Ground-state phase diagram of the Ising model on the strained kagome lattice

The infinite strained kagome lattice has sites (1,−1), (1,1) of type A and (2,0) of type B, repeated with periods (4,0) and (2,2), with metric R² = x² + 4y². Each site has a spin σ = ±1, and H = Σ J σᵢσⱼ, counting each pair once, with couplings labelled by symmetry class.

class | R² | example | pairs per site
1 | 4 | (−1,1) to (1,1), A–A | 2/3
2 | 5 | (1,1) to (2,0), A–B | 4/3
3 | 13 | (1,1) to (−2,0), A–B | 4/3
4″ | 16 | (−2,0) to (2,0), B–B | 1/3

Bound the ground-state energy per site, E₀, for all real J₁, J₂, J₃ and J₄″.

With spatial averages C = ⟨σᵢσⱼ⟩, the energy per site is E = (2/3)J₁C₁ + (4/3)J₂C₂ + (4/3)J₃C₃ + (1/3)J₄″C₄″. An inequality that holds in every state of a small cluster can be averaged over all the cluster's symmetry images. That makes it a linear constraint on these moments in any configuration, periodic or not. Below, a, b, c, … are the values on a cluster's sites, in order, and brackets give the classes of their pairs.

On the triangle a (2,0), b (−1,1), c (1,1) [bc in class 1; ac in 2; ab in 3], ⟨(a+b−c)²⟩ = 3 − 2C₁ − 2C₂ + 2C₃ ≥ 1, as the sum is odd, so L₁ = 1 − C₁ − C₂ + C₃ ≥ 0.
On the sites of L₁, (a−b+c)² ≥ 1 gives L₂ = 1 − C₁ + C₂ − C₃ ≥ 0.
On the triangle a (−2,0), b (2,0), c (1,1) [bc in 2; ac in 3; ab in 4″], (a+b−c)² ≥ 1 gives L₃ = 1 − C₂ − C₃ + C₄″ ≥ 0.
On the sites of L₃, (a−b+c)² ≥ 1 gives L₄ = 1 − C₂ + C₃ − C₄″ ≥ 0.
On the sites of L₃, (b+c−a)² ≥ 1 gives L₅ = 1 + C₂ − C₃ − C₄″ ≥ 0.
On the sites of L₃, (a+b+c)² ≥ 1 gives L₆ = 1 + C₂ + C₃ + C₄″ ≥ 0.
On (−1,1), (1,1), (0,2) [ab in 1; ac, bc in 2], (a+b−c)² ≥ 1 gives L₇ = 1 + C₁ − 2C₂ ≥ 0.
On the sites of L₁, (b+c−a)² ≥ 1 gives L₈ = 1 + C₁ − C₂ − C₃ ≥ 0.
On the sites of L₁, (a+b+c)² ≥ 1 gives L₉ = 1 + C₁ + C₂ + C₃ ≥ 0.
On the sites of L₇, (a+b+c)² ≥ 1 gives L₁₀ = 1 + C₁ + 2C₂ ≥ 0.

These enclose a polytope with 9 vertices. As E is linear, its least value at a vertex bounds E₀ from below.

vertex | k with Lₖ = 0 | C₁ | C₂ | C₃ | C₄″ | E
I | 1, 2, 3, 4, 5, 7, 8 | 1 | 1 | 1 | 1 | (2J₁ + 4J₂ + 4J₃ + J₄″)/3
II | 1, 2, 4, 5, 6, 9, 10 | 1 | −1 | −1 | 1 | (2J₁ − 4J₂ − 4J₃ + J₄″)/3
III | 4, 5, 7, 8, 9, 10 | −1 | 0 | 0 | 1 | (J₄″ − 2J₁)/3
IV | 1, 2, 3, 6 | 1 | 0 | 0 | −1 | (2J₁ − J₄″)/3
V | 1, 3, 6, 7 | 0 | 1/2 | −1/2 | −1 | (2J₂ − 2J₃ − J₄″)/3
VI | 2, 3, 6, 10 | 0 | −1/2 | 1/2 | −1 | (2J₃ − 2J₂ − J₄″)/3
VII | 3, 6, 7, 8, 9, 10 | −1 | 0 | 0 | −1 | (−2J₁ − J₄″)/3
VIII | 1, 4, 6, 7, 9 | −1/3 | 1/3 | −1 | −1/3 | (4J₂ − 2J₁ − 12J₃ − J₄″)/9
IX | 2, 3, 5, 8, 10 | −1/3 | −1/3 | 1 | −1/3 | (12J₃ − 2J₁ − 4J₂ − J₄″)/9

Periodic structures realize these:
I: σ = +1 everywhere.
II: σ = −1 on type A and σ = +1 on type B.
III: σ = −1 only where x − y ≡ 0 mod 4 (3-site cell).
IV: σ = −1 only at (2,0), with periods (2,2), (6,−2) (6-site cell).
V: σ = −1 only where x − y ≡ 0, 6 mod 8 (6-site cell).
VI: σ = −1 only where 3x + y ≡ 0, 6 mod 8 (6-site cell).
VII: σ = −1 only at (2,0), (3,1), (1,3), with periods (2,2), (6,−2) (6-site cell).
VIII: σ = +1 only where x ≡ 0, 1, 2 mod 6 (9-site cell).
IX: σ = −1 only where x ≡ 0 mod 3 (9-site cell).

As all 9 are realized, the bound is always exact. A realized vertex is a ground state wherever no adjacent vertex (in brackets) is lower, for example:
VII: 2J₁ + 2J₂ + 2J₃ + J₄″ ≥ 0 (I), 2J₁ + J₄″ ≥ 2J₂ + 2J₃ (II), J₄″ ≥ 0 (III), J₁ + J₂ ≥ J₃ (V), J₁ + J₃ ≥ J₂ (VI), 2J₁ + 2J₂ + J₄″ ≥ 6J₃ (VIII), 2J₁ + 6J₃ + J₄″ ≥ 2J₂ (IX).
VIII: 2J₁ + 2J₂ + 6J₃ + J₄″ ≥ 0 (I), 2J₁ + J₄″ ≥ 4J₂ (II), 3J₃ + J₄″ ≥ J₁ + J₂ (III), J₁ + J₂ + 3J₃ ≥ J₄″ (V), 6J₃ ≥ 2J₁ + 2J₂ + J₄″ (VII).
IX: 2J₁ + 4J₂ + J₄″ ≥ 0 (I), 2J₁ + J₄″ ≥ 2J₂ + 6J₃ (II), J₂ + J₄″ ≥ J₁ + 3J₃ (III), J₁ ≥ J₂ + 3J₃ + J₄″ (VI), 2J₂ ≥ 2J₁ + 6J₃ + J₄″ (VII).

The last table starts from the box in which each moment has its own range, and admits the Lₖ by cluster size. It counts the region's vertices and those that a structure realizes. The searches whose results were kept took 0.4 s.

inequalities | vertices | realized | relative volume
none | 16 | 2 | 8.00
up to 3 sites | 9 | 9 | 1.00